The one-dimensional exponential model of H₄²⁺

Two electrons on a continuous line repel by w(r) = exp(−r/3), in atomic units. Fixed nuclei of charges 1, 1, 1 and 1 at x = −3.75, −1.25, 1.75 and 3.75 attract each with v(x) = −exp(−|x + 3.75|/3) − exp(−|x + 1.25|/3) − exp(−|x − 1.75|/3) − exp(−|x − 3.75|/3). E is the lowest triplet. Nuclear repulsion is not included.

Bounds, including those on v, orbital energies and Onsager's cost, are rounded outwards (lower ones down, upper ones up). Gaps come from the printed numbers.

Cutting the line at ±10 with Neumann conditions can only lower E, and v ≥ −0.223 outside. With one or two electrons out there, their repulsion dropped and the rest bounded as below, the energy is at least −1.802 − 0.223 = −2.025 or −2 × 0.223 = −0.446. So a lower bound for |x| < 10 holds on the whole line, up to −2.025.

At the nuclei, v(−3.75) = −1 − exp(−5/6) − exp(−11/6) − exp(−2.5) = −1.677, v(−1.25) = −exp(−5/6) − 1 − exp(−1) − exp(−5/3) = −1.991, v(1.75) = −exp(−11/6) − exp(−1) − 1 − exp(−2/3) = −2.041 and v(3.75) = −exp(−2.5) − exp(−5/3) − exp(−2/3) − 1 = −1.784. Inside the cuts, orbitals 1 to 4 have energies of at least −1.802, −1.621, −1.353, −1.128. Dropping w gives E ≥ −1.802 − 1.621 = −3.423.

Onsager: w is positive definite, so the two electrons with countercharges 0.4, 0.6, 0.6 and 0.4 at −3.75, −1.25, 1.75 and 3.75 have energy ≥ 0, self-terms included. In place of their repulsion, v becomes −0.6 exp(−|x + 3.75|/3) − 0.4 exp(−|x + 1.25|/3) − 0.4 exp(−|x − 1.75|/3) − 0.6 exp(−|x − 3.75|/3), at a cost of ½(2 + 0.4² + 0.6² + 0.6² + 0.4²)w(0) + 0.24w(2) + 0.24w(2.5) + 0.36w(3) + 0.24w(5) + 0.24w(5.5) + 0.16w(7.5) ≤ 1.977. The new levels inside the cuts give E ≥ −0.836 − 0.726 − 1.977 = −3.539, worse than dropping w.

A preliminary trial state gives E ≤ −3.12. Bazley's inequality w ≥ P[P(w + c)⁻¹P]⁻¹P − c holds for any projection P and shift c > 0. If P keeps the orbital products with energy under the cutoff −3.12 + c, all others stay at or above −3.12, and a finite matrix gives the bound. For the orbitals (1,2) alone, ⟨w⟩ ≈ 0.488 − 0.147 ≈ 0.341 would become 1/2.242 − 0.15 ≈ 0.296 at c = 0.15. The cutoff −2.97 keeps (1,2), (1,3) and (2,3), where 1/(w + 0.15) ≈ [[2.242, −0.119, −0.596], [−0.119, 2.155, 0.117], [−0.596, 0.117, 2.654]]. From unrounded entries and orbital energies, H becomes [[−3.097, 0.020, 0.106], [0.020, −2.838, −0.016], [0.106, −0.016, −2.722]], which gives −3.127. The final trial state's main configurations in the first eight orbitals have these uncertified weights.
orbitals | energy | in that matrix's lowest state | in the final trial state
(1,2) | −1.802 − 1.621 = −3.423 | 0.9280 | 0.9085
(2,3) | −1.621 − 1.353 = −2.974 | 0.0652 | 0.0668
(1,4) | −1.802 − 1.128 = −2.930 | left out | 0.0169
(1,3) | −1.802 − 1.353 = −3.155 | 0.0068 | 0.0073
(2,4) | −1.621 − 1.128 = −2.749 | left out | 0.0003
all others | – | under 0.0005 | 0.0002

Rayleigh–Ritz with walls at ±10 gives upper bounds, and gaps are relative to w's effect, 0.298.
c | cutoff | Neumann states | lower | upper | gap | time
0.15 | −2.97 | 3 | −3.127 | −3.114 | 4.4% | 40 ms
0.7 | −2.42 | 8 | −3.12543 | −3.12529 | 0.047% | 40 ms
1.5 | −1.62 | 24 | −3.125383 | −3.125346 | 0.012% | 50 ms
3 | −0.12 | 70 | −3.1253734 | −3.1253667 | 0.0022% | 50 ms
So −3.1253734 ≤ E ≤ −3.1253667. The trial state has ⟨w⟩ ≈ 0.256 and largest natural occupations 0.998, 0.998, 0.002, 0.002, with 0.347, 0.649, 0.608 and 0.396 electrons nearest to x = −3.75, −1.25, 1.75 and 3.75.

Moving the four nuclei gives:
spacings | nuclear repulsion | that plus E
1.5, 2, 1 | 2.7389 | [−1.05950, −1.05949]
2, 2.5, 1.5 | 2.1766 | [−1.26642, −1.26641]
2.5, 3, 2 | 1.74673512 | [−1.3786383, −1.3786315]
3, 3.5, 2.5 | 1.4136 | [−1.43659, −1.43658]
4, 4.5, 3.5 | 0.9447 | [−1.46666, −1.46665]
The total falls at each step outwards.